Random springs in a harmonic two-sublattice bcc lattice: the zero-point energy

Atoms of mass 1 (A) and 2 (B) on the infinite two-sublattice bcc lattice (A sites at the corners of cubes and B sites at their centres) have one displacement x each. An A site (1/2 of all) has 8 neighbours, and a B site has 8 neighbours. A bond costs ½K(x_i − x_j)², with K = 1. Independently, with probability 3/4, each bond has its stiffness multiplied by 1/9.
Bound the quantum ground-state energy per atom, e, with ħ = 1.

Bounds and ranges, including those in percent, are rounded outwards (lower ends down, upper ends up). Gaps and other percentages come from the printed bounds.

Let ξ = 1 or 1/9 be the factor on a bond's stiffness, so that ξ_k = ⟨ξᵏ⟩ = 1/3, 7/27, 61/243, 547/2187. With D the force-constant matrix in mass-weighted coordinates, e = ½ tr √D per atom. This is 1.18484 to 1.18488 if every ξ = 1, and 0.39494 to 0.39496 if every ξ = 1/9. It is jointly concave in the ξ's and, as a trace norm, jointly convex in their square roots. By Jensen's inequality, the uniform crystal with ξ = 1/3 gives e ≤ 0.6841, and that with ξ = 1/4 = ⟨√ξ⟩² gives e ≥ 0.5924. The latter is also the energy of two pure domains, up to rounding.

At most μ₀ = 1 mode per atom can have ω > 0. The moments μ_k = tr Dᵏ per atom are sums over closed walks on the springs. Staying on one has the weight K(1/m_i + 1/m_j), and stepping to another at the same atom ±K/m. Using one bond j times brings a factor ξ_j:
μ₁ = 6ξ₁ = 2
μ₂ = 9ξ₂ + 35ξ₁² = 56/9
μ₃ = (27/2)ξ₃ + (315/2)ξ₁ξ₂ + 189ξ₁³ = 24
μ₄ = (81/4)ξ₄ + 315ξ₁ξ₃ + (749/4)ξ₂² + 1687ξ₁²ξ₂ + (1833/2)ξ₁⁴ = 75758/729

Now 2e sums ω over the modes, and μ_k sums ω²ᵏ. By Hölder's inequality, e ≤ ½√(μ₀μ₁) ≤ 0.7072 and e ≥ ½√(μ₁³/μ₂) ≥ 0.5669. Polynomials that are nonnegative for ω ≥ 0 and have no odd power beyond ω, summed over the modes, do better:
(ω − 1)²(ω − 2)²(ω² + 6ω + 11) = ω⁶ − 12ω⁴ + 75ω² − 108ω + 44 ≥ 0, so 216e ≤ 44μ₀ + 75μ₁ − 12μ₂ + μ₃, or e ≤ 0.6636.
ω(ω − 1.5)²(ω − 2)²(244ω³ + 1708ω² + 4309ω + 4116) = 244ω⁸ − 3194ω⁶ + 16155.25ω⁴ − 47655ω² + 37044ω ≥ 0, so 74088e ≥ 47655μ₁ − 16155.25μ₂ + 3194μ₃ − 244μ₄, or e ≥ 0.6220.

Such polynomials with n double roots need the moments up to μ_2n, and the best roots are Gauss nodes. The moments are exact, from an expansion in the fluctuations of ξ with the listed number of terms.
n | μ_2n/μ_(2n−1) | terms | e ≥ | e ≤ | gap/upper bound | seconds from n − 1 to n
2 | 4.33 | 942 | 0.6274 | 0.6635 | 5.4% | 0.007
3 | 4.95 | 16254 | 0.6455 | 0.6583 | 1.9% | 0.06
4 | 5.41 | 272270 | 0.6511 | 0.6570 | 0.90% | 1
In all, 0.6511 ≤ e ≤ 0.6570.

The random mixture lies 9.9% to 11.0% above two pure domains. At other probabilities, with n = 3:
probability | μ₁ | μ₂ | e ≥ | e ≤ | excess over domains
0.1 | 82/15 | 15052/405 | 1.1238 | 1.1289 | 1.6% to 2.1%
0.25 | 14/3 | 2264/81 | 1.0316 | 1.0376 | 4.4% to 5.1%
0.5 | 10/3 | 1244/81 | 0.8571 | 0.8659 | 8.5% to 9.7%
0.9 | 1.2 | 2.4 | 0.4973 | 0.5088 | 4.9% to 7.4%